Electrons at fillings 1/5, 2/5 and 5/7 of the lowest Landau level, above a metal gate

Spin-polarized electrons on the infinite plane are confined to the lowest Landau level, with ν particles per flux quantum. Lengths are in magnetic lengths ℓ, and energies in e²/ℓ. A metal plane at distance 0.6 gives each charge an opposite image. The pair potential is v(r) = 1/r − 1/√(r² + 1.44), with transform v̂(k) = 2π(1 − exp(−1.2k))/k. We bound ε, the least interaction energy per particle less the uniform mean field, in this projected model.

Bounds are rounded outwards: lower ones and their terms down, and upper ones (the trial states' energies) up. Gaps and percentages come from the printed numbers.

The guiding centres Rⱼ have a structure factor s = ⟨|Σⱼ exp(ik·Rⱼ)|²⟩/N ≥ 0, averaged over angles and without the mean density's peak. Write x = k² and [f] = ∫s f exp(−x/2) dx. A particle has on average aₘ = 2ν − 2(−1)ᵐ + [Lₘ] ≥ 0 partners of relative angular momentum m, with Laguerre's Lₘ(x). The statistics make aₘ = 0 for even m. Pairs of holes can't be negative in number either, so aₘ ≥ 8 − 4/ν for odd m. With U = v̂/(4π), ε = ε₀ + [U]/2, where ε₀ = −½∫U exp(−x/2) dx = −0.330370, rounded down. Since s ≥ 0, any W ≤ U has [W] ≤ [U]. A certificate is a W whose moment the constraints bound from below. Interval arithmetic proves each inequality for all x > 0.

Those are the pair constraints. For three-fermion operators O, ⟨O†O + OO†⟩ ≥ 0 gives matrix conditions on the same unknowns. T2 is for a pair with odd m and a hole with angular momentum j about it, up to some m + j. Its diagonal is aₘ/4 + [ψ] ≥ 1, where ψ = 2(i!/(i + l)!) xˡ Lᵢ⁽ˡ⁾(x)² exp(−x/2), i = min(m, j) and l = |m − j|. T1 is for three particles, up to some total angular momentum, and starts with 3a₁ + a₃ ≥ 16 − 16/(3ν).

ν = 1/5.
W = 0.351L₀ + 0.05L₁ + 0.012L₂ + 0.003L₃ = 0.416 − 0.083x + 0.021x²/2 − 0.003x³/6 ≤ U

x | 0.5 | 1 | 1.8 | 4 | 7.6 | 10 | 15
U | 0.4044 | 0.3494 | 0.2982 | 0.2273 | 0.1747 | 0.1546 | 0.1279
W | 0.3771 | 0.3430 | 0.2977 | 0.2200 | 0.1722 | 0.1360 | −0.1540

So [W] = 0.62 − 0.832ν + 0.05a₁ + 0.003a₃, and ε ≥ −0.330370 + 0.226800 = −0.103570.

ν = 2/5.
W = 0.3385L₀ + 0.0419L₁ + 0.0087L₂ + 0.002L₃ = 0.3911 − 0.0653x + 0.0147x²/2 − 0.002x³/6 ≤ U

x | 0.5 | 1 | 2 | 2.8 | 4 | 7.2 | 10 | 15
U | 0.4044 | 0.3494 | 0.2888 | 0.2587 | 0.2273 | 0.1789 | 0.1546 | 0.1279
W | 0.3602 | 0.3328 | 0.2872 | 0.2586 | 0.2262 | 0.1775 | 0.1398 | −0.0597

So [W] ≥ 0.29905 + 0.0359a₁ + 0.002(3a₁ + a₃ − 8/3), and ε ≥ −0.33037 + 0.14952 = −0.18085.

ν = 5/7.
W = 0.3502L₀ + 0.0486L₁ + 0.0122L₂ + 0.0034L₃ + 0.0008L₄ + 0.0002L₅ = 0.4154 − 0.0874x + 0.0292x²/2 − 0.0086x³/6 + 0.0018x⁴/24 − 0.0002x⁵/120 ≤ U

x | 0.5 | 1 | 2.2 | 4 | 7.8 | 10 | 15 | 20.1
U | 0.4044 | 0.3494 | 0.2802 | 0.2273 | 0.1728 | 0.1546 | 0.1279 | 0.1110
W | 0.3752 | 0.3412 | 0.2802 | 0.2252 | 0.1712 | 0.1514 | 0.0832 | −0.3085

So [W] ≥ 0.153851 + 0.0486(a₁ − 12/5) + 0.0034(a₃ − 12/5) + 0.0002(a₅ − 12/5), and ε ≥ −0.330370 + 0.076925 = −0.253445.

Upper bounds come from Hartree–Fock states. Uniform occupation gives νε₀, and each density wave adds its direct energy less its exchange. Each crystal starts as named and is iterated towards self-consistency, which changes its pattern where marked.

State | ν = 1/5 | ν = 2/5 | ν = 5/7
uniform occupation | −0.06607 | −0.1321 | −0.23597
stripes | −0.09073 (period 4.4) | −0.1589 (period 3.9) | −0.24698 (period 4.1)
triangular Wigner crystal | −0.09823 | −0.1647 | −0.25030 (of holes)
triangular crystal of 2-particle bubbles | −0.09499 (relaxed to a honeycomb) | −0.1532 | −0.24160 (of holes)

Optimized lower bounds follow, first from the pair constraints up to a given m, and last with one group of them left out.

Constraints | ν = 1/5 | ν = 2/5 | ν = 5/7 | Time
s ≥ 0 alone | −0.33037 | −0.3304 | −0.33037 | –
m ≤ 1 | −0.11533 | −0.1845 | −0.25646 | 0.03 s
m ≤ 3 | −0.10299 | −0.1822 | −0.25345 | 0.03 s
m ≤ 5 | −0.10103 | −0.1814 | −0.25331 | 0.04 s
m ≤ 7 | −0.10076 | −0.1814 | −0.25325 | 0.05 s
m ≤ 11 | −0.10076 | −0.1811 | −0.25322 | 0.07 s
m ≤ 15 | −0.10072 | −0.1811 | −0.25320 | 0.1 s
m ≤ 19 | −0.10069 | −0.1811 | −0.25320 | 0.1 s
pairs and T1 to 15 | −0.10069 | −0.1803 | −0.25320 | 0.2 s
pairs and T2 to 4 | −0.10069 | −0.1811 | −0.25320 | 0.1 s
pairs and T2 to 10 | −0.10062 | −0.1782 | −0.25267 | 0.4 s
pairs and T1 to 15 and T2 to 16 | −0.10039 | −0.1777 | −0.25251 | 1.2 s
m ≤ 19 without the statistics' zeros | −0.10072 | −0.1822 | −0.25327 | –
m ≤ 19 without aₘ ≥ 0 | −0.14435 | −0.1909 | −0.25320 | –
m ≤ 19 without hole pairs | – | – | −0.26394 | –

With gaps relative to the best trial state's gain over uniform occupation:
At ν = 1/5, −0.10039 ≤ ε ≤ −0.09823 (6.7%); T1 and T2 close 12% of the gap that pairs leave.
At ν = 2/5, −0.1777 ≤ ε ≤ −0.1647 (40%); T1 and T2 close 21% of the gap that pairs leave.
At ν = 5/7, −0.25251 ≤ ε ≤ −0.25030 (15%); T1 and T2 close 24% of the gap that pairs leave.

The first amplitudes at the relaxations' optima are uncertified, and 0 means under 0.0005.

m | 1 | 3 | 5 | 7
pseudopotential Vₘ | 0.0727 | 0.0173 | 0.00812 | 0.00490
ν = 1/5: aₘ with pair constraints | 0 | 0 | 0 | 0.83
with T1 and T2 | 0 | 0 | 0.27 | 1.33
in the best trial state | 0.01 | 0.17 | 0.71 | 1.38
ν = 2/5: aₘ with pair constraints | 0 | 2.04 | 4.32 | 0.12
with T1 and T2 | 0.05 | 3.02 | 1.69 | 0.69
in the best trial state | 0.58 | 2.01 | 2.11 | 1.28
ν = 5/7: aₘ with pair constraints | 2.40 | 2.40 | 3.49 | 3.83
with T1 and T2 | 2.40 | 2.61 | 3.44 | 2.89
in the best trial state | 2.45 | 2.76 | 3.12 | 3.10